A particle in a wavy disc with the harmonics 2, 3 and 5

A hard wall follows (1.5ρ cos t, ρ sin t), with ρ = 1 − 0.2 cos 2t + 0.05 cos 3t − 0.05 cos 5t. Bound the lowest eigenvalue λ of the continuum −∇² inside.

Bounds, including those on the sums u and v, are rounded outwards (lower ones down, upper ones up). Percentages come from the printed bounds.

The area is 1.53375π, so Faber–Krahn gives λ ≥ 3.770. In polar coordinates, these two sums solve −∇²ψ = k²ψ exactly, for k = 1.91 and 2.01:

u = J₀(1.91r) − 0.01 J₁(1.91r) cos θ + 0.07 J₂(1.91r) cos 2θ + 0.47 J₃(1.91r) cos 3θ − 0.37 J₄(1.91r) cos 4θ − 1.3 J₅(1.91r) cos 5θ
v = J₀(2.01r) − 0.05 J₁(2.01r) cos θ + 0.34 J₃(2.01r) cos 3θ − 0.41 J₄(2.01r) cos 4θ − 0.95 J₅(2.01r) cos 5θ

Along the part of the wall that symmetry doesn't repeat, with each term rounded to three decimals and left out if that gives zero:

t | r, θ | u on the wall | v on the wall
0° | 1.200, 0.0° | 0.060 − 0.005 + 0.029 + 0.084 − 0.020 − 0.017 = 0.131 | −0.004 − 0.026 + 0.068 − 0.027 − 0.016 = −0.005
15° | 1.250, 10.1° | 0.009 − 0.005 + 0.028 + 0.079 − 0.018 − 0.013 = 0.080 | −0.054 − 0.024 + 0.064 − 0.023 − 0.012 = −0.049
30° | 1.313, 21.1° | −0.052 − 0.005 + 0.023 + 0.046 − 0.003 + 0.007 = 0.016 | −0.115 − 0.021 + 0.037 − 0.004 + 0.006 = −0.097
45° | 1.275, 33.7° | −0.015 − 0.004 + 0.012 − 0.018 + 0.018 + 0.022 = 0.015 | −0.079 − 0.020 − 0.015 + 0.023 + 0.020 = −0.071
60° | 1.174, 49.1° | 0.087 − 0.004 − 0.004 − 0.067 + 0.018 + 0.006 = 0.036 | 0.023 − 0.017 − 0.055 + 0.024 + 0.006 = −0.019
75° | 1.134, 68.1° | 0.129 − 0.002 − 0.020 − 0.067 − 0.001 − 0.012 = 0.027 | 0.066 − 0.010 − 0.055 − 0.001 − 0.012 = −0.012
90° | 1.200, 90.0° | 0.060 − 0.029 − 0.020 = 0.011 | −0.004 − 0.027 = −0.031
105° | 1.308, 111.9° | −0.048 + 0.002 − 0.023 + 0.093 − 0.001 + 0.024 = 0.047 | −0.111 + 0.009 + 0.075 − 0.002 + 0.022 = −0.007
120° | 1.346, 130.9° | −0.083 + 0.003 − 0.005 + 0.091 + 0.029 − 0.012 = 0.023 | −0.145 + 0.014 + 0.073 + 0.038 − 0.011 = −0.031
135° | 1.275, 146.3° | −0.015 + 0.004 + 0.012 + 0.018 + 0.018 − 0.022 = 0.015 | −0.079 + 0.020 + 0.015 + 0.023 − 0.020 = −0.041
150° | 1.192, 158.9° | 0.068 + 0.005 + 0.021 − 0.037 − 0.002 − 0.004 = 0.051 | 0.004 + 0.024 − 0.030 − 0.003 − 0.004 = −0.009
165° | 1.184, 169.9° | 0.077 + 0.005 + 0.027 − 0.070 − 0.015 + 0.010 = 0.034 | 0.013 + 0.026 − 0.057 − 0.019 + 0.009 = −0.028
180° | 1.200, 180.0° | 0.060 + 0.005 + 0.029 − 0.084 − 0.020 + 0.017 = 0.007 | −0.004 + 0.026 − 0.068 − 0.027 + 0.016 = −0.057

A fine grid with a bound on the second derivative proves u ≥ 0.0070 and v ≤ −0.0040 on the whole wall. As v(0) = 1, a nodal domain of v lies inside, so λ ≤ 2.01² = 4.0401. If u were negative somewhere inside, that nodal domain would have the level 1.91², and so by Faber–Krahn an area of at least 1.585π. The area 1.53375π is too small. So u is positive, and by Barta λ ≥ 1.91² = 3.6481, which falls short of the first bound. Linear programs for the coefficients, which must leave a margin for the gaps in the grid, give:

highest order | lower | upper | gap/upper | time
0 | 3.18 | 4.51 | 29% | 0.1 s
1 | 3.24 | 4.40 | 26% | 0.3 s
2 | 3.25 | 4.36 | 25% | 0.3 s
4 | 3.65 | 4.03 | 9.4% | 0.5 s
7 | 3.79 | 3.91 | 3.1% | 0.5 s
11 | 3.823 | 3.883 | 1.5% | 0.7 s
17 | 3.845 | 3.862 | 0.44% | 1.2 s

The best lower bound, 3.845, beats Faber–Krahn by 2.0%.